A local average in the repulsive lattice gas on the CdSO₄ net

The infinite CdSO₄ net has sites A and B in each cell (x,y,z). The bonds are A–A(0,1,0), A–B, A–B(0,0,−1), B–B(1,0,0) and their translates, where a bare letter means cell 0. Each site holds n = 0 or 1 particles. The Boltzmann weight has a factor (1/10)^(nᵢnⱼ) for each bond and (1/4)^nᵢ for each site. Bound ⟨nᵢ⟩ on site A, averaged over the lattice's symmetries, in any periodic Gibbs state.

Bounds are rounded outwards (lower ones down, upper ones up), and the gaps between them come from the printed numbers.

Averaging over lattice symmetries keeps a state Gibbs. In a Gibbs state any finite set of free sites has Boltzmann probabilities given its boundary (the Dobrushin–Lanford–Ruelle equations), but the boundary's distribution is unknown. So any quantity's average lies between its least and greatest conditional mean, and terms that average to zero by symmetry may be added to it first. The tables give these conditional means, with one boundary state for each distinct row of means, and in each ⟨X⟩ is the wanted average.

Let site 0 = A be free, with the boundary 1 = A(0,1,0), 2 = A(0,−1,0), 3 = B, 4 = B(0,0,−1). Take X = n₀ and Y = (n₁ + n₂ + n₃ + n₄)/4. By symmetry ⟨X⟩ = ⟨Y⟩.
boundary | odds 0:1 | X | Y | X − (7/17)(X − Y) | X − (1/6)(X − Y)
0000 | 4:1 | 1/5 | 0 | 0.118 | 0.16667
0001 | 40:1 | 1/41 | 1/4 | 327/2788 | 0.062
0011 | 400:1 | 1/401 | 1/2 | 0.207 | 0.085
0111 | 4000:1 | 1/4001 | 3/4 | 0.309 | 0.125
1111 | 40000:1 | 1/40001 | 1 | 0.412 | 0.1667
X − (7/17)(X − Y) is least at 0001, so ⟨X⟩ ≥ 327/2788. X − (1/6)(X − Y) is greatest at 1111, so ⟨X⟩ ≤ 0.1667.

Let sites 0 = B(0,0,−1) and 1 = A be free, with the boundary 2 = A(0,0,−1), 3 = B(1,0,−1), 4 = B(−1,0,−1), 5 = A(0,1,0), 6 = A(0,−1,0), 7 = B. Take X = (n₀ + n₁)/2, Y = (n₂ + n₃ + n₄ + n₅ + n₆ + n₇)/6, V = n₀n₁ and W = (n₀n₂ + n₁n₇)/2. By symmetry ⟨X⟩ = ⟨Y⟩ and ⟨V⟩ = ⟨W⟩.
boundary | odds 00:01:10:11 | X | Y | V | W | X − (7/23)(X − Y) | X − (5/49)(X − Y) − (31/11)(V − W)
000000 | 160:40:40:1 | 41/241 | 0 | 1/241 | 0 | 0.1183 | 0.141
000001 | 1600:40:400:1 | 17/157 | 1/6 | 1/2041 | 41/4082 | 0.126 | 0.141
000010 | 1600:40:400:1 | 17/157 | 1/6 | 1/2041 | 0 | 0.126 | 0.113
000011 | 16000:40:4000:1 | 0.101 | 1/3 | 1/20041 | 0.001 | 0.172 | 0.127
000110 | 16000:40:4000:1 | 0.1008 | 1/3 | 1/20041 | 0 | 0.172 | 0.124
000111 | 160000:40:40000:1 | 0.1001 | 1/2 | 5×10⁻⁶ | 0.0001 | 0.222 | 0.1412
001001 | 16000:400:400:1 | 0.02387 | 1/3 | 1/16801 | 0.01193 | 0.11805 | 0.089
001010 | 16000:400:400:1 | 0.02387 | 1/3 | 1/16801 | 0 | 0.11805 | 0.055
001011 | 160000:400:4000:1 | 0.0134 | 1/2 | 6×10⁻⁶ | 0.0012 | 0.161 | 0.066
001110 | 160000:400:4000:1 | 0.013 | 1/2 | 6×10⁻⁶ | 0 | 0.161 | 0.063
001111 | 1600000:400:40000:1 | 0.012 | 2/3 | 6×10⁻⁷ | 0.0001 | 0.211 | 0.079
011001 | 160000:4000:400:1 | 0.0134 | 1/2 | 6×10⁻⁶ | 0.0122 | 0.161 | 0.097
011011 | 1600000:4000:4000:1 | 0.0025 | 2/3 | 6×10⁻⁷ | 0.0012 | 0.205 | 0.074
011110 | 1600000:4000:4000:1 | 0.0025 | 2/3 | 6×10⁻⁷ | 0 | 0.205 | 0.070
011111 | 16000000:4000:40000:1 | 0.0014 | 5/6 | 6×10⁻⁸ | 0.0001 | 0.255 | 0.087
100001 | 16000:400:400:1 | 0.02387 | 1/3 | 1/16801 | 0.02387 | 0.11805 | 0.123
100011 | 160000:400:4000:1 | 0.0134 | 1/2 | 6×10⁻⁶ | 0.0134 | 0.161 | 0.101
100111 | 1600000:400:40000:1 | 0.0123 | 2/3 | 6×10⁻⁷ | 0.0123 | 0.211 | 0.114
101011 | 1600000:4000:4000:1 | 0.0025 | 2/3 | 6×10⁻⁷ | 0.0025 | 0.205 | 0.077
101111 | 16000000:4000:40000:1 | 0.0014 | 5/6 | 6×10⁻⁸ | 0.0014 | 0.255 | 0.090
111111 | 160000000:40000:40000:1 | 0.00025 | 1 | 6×10⁻⁹ | 0.00025 | 0.305 | 0.103
X − (7/23)(X − Y) is least at 001001, 001010 and 100001, so ⟨X⟩ ≥ 0.1180. X − (5/49)(X − Y) − (31/11)(V − W) is greatest at 000111, so ⟨X⟩ ≤ 0.1412.

Using every such identity gives a linear program for the boundary states' probabilities. Each row below adds one set of free sites, which replaces any that it contains. Gaps are relative to |⟨nᵢ⟩|, which is 0.127 at the last row's midpoint.
region added | unknowns | ⟨nᵢ⟩ ≥ | ⟨nᵢ⟩ ≤ | gap | time
each single site | 9 | 0.117 | 0.167 | 39% | <0.01 s
B(0,0,−1), A | 21 | 0.118 | 0.138 | 16% | <0.01 s
A, A(0,1,0) | 45 | 0.118 | 0.130 | 9.4% | 0.02 s
A, B, A(0,0,1) | 96 | 0.1215 | 0.1296 | 6.4% | 0.04 s
A, A(0,1,0), A(0,2,0) | 156 | 0.1218 | 0.1295 | 6.1% | 0.05 s
B(0,0,−1), A, B, A(0,0,1) | 294 | 0.1218 | 0.1290 | 5.7% | 0.1 s
A, B, A(0,1,0), A(0,0,1), A(0,1,1) | 1,110 | 0.1255 | 0.1278 | 1.8% | 5 s
A, B, A(0,1,0), B(0,1,0), A(0,0,1), A(0,1,1) | 1,006 | 0.1255 | 0.1275 | 1.6% | 4 s

In row 5, the range is [0.0016, 0.2000] from one region and its own symmetries alone, [0.1202, 0.1375] with identities between single sites and [0.1218, 0.1295] with those between pairs. With the weight (1/10)^(nᵢnⱼ) changed to w^(nᵢnⱼ), row 5 gives [0.1186, 0.1276] at w = 1/20, [0.1263, 0.1324] at w = 1/6 and [0.1319, 0.1364] at w = 1/4.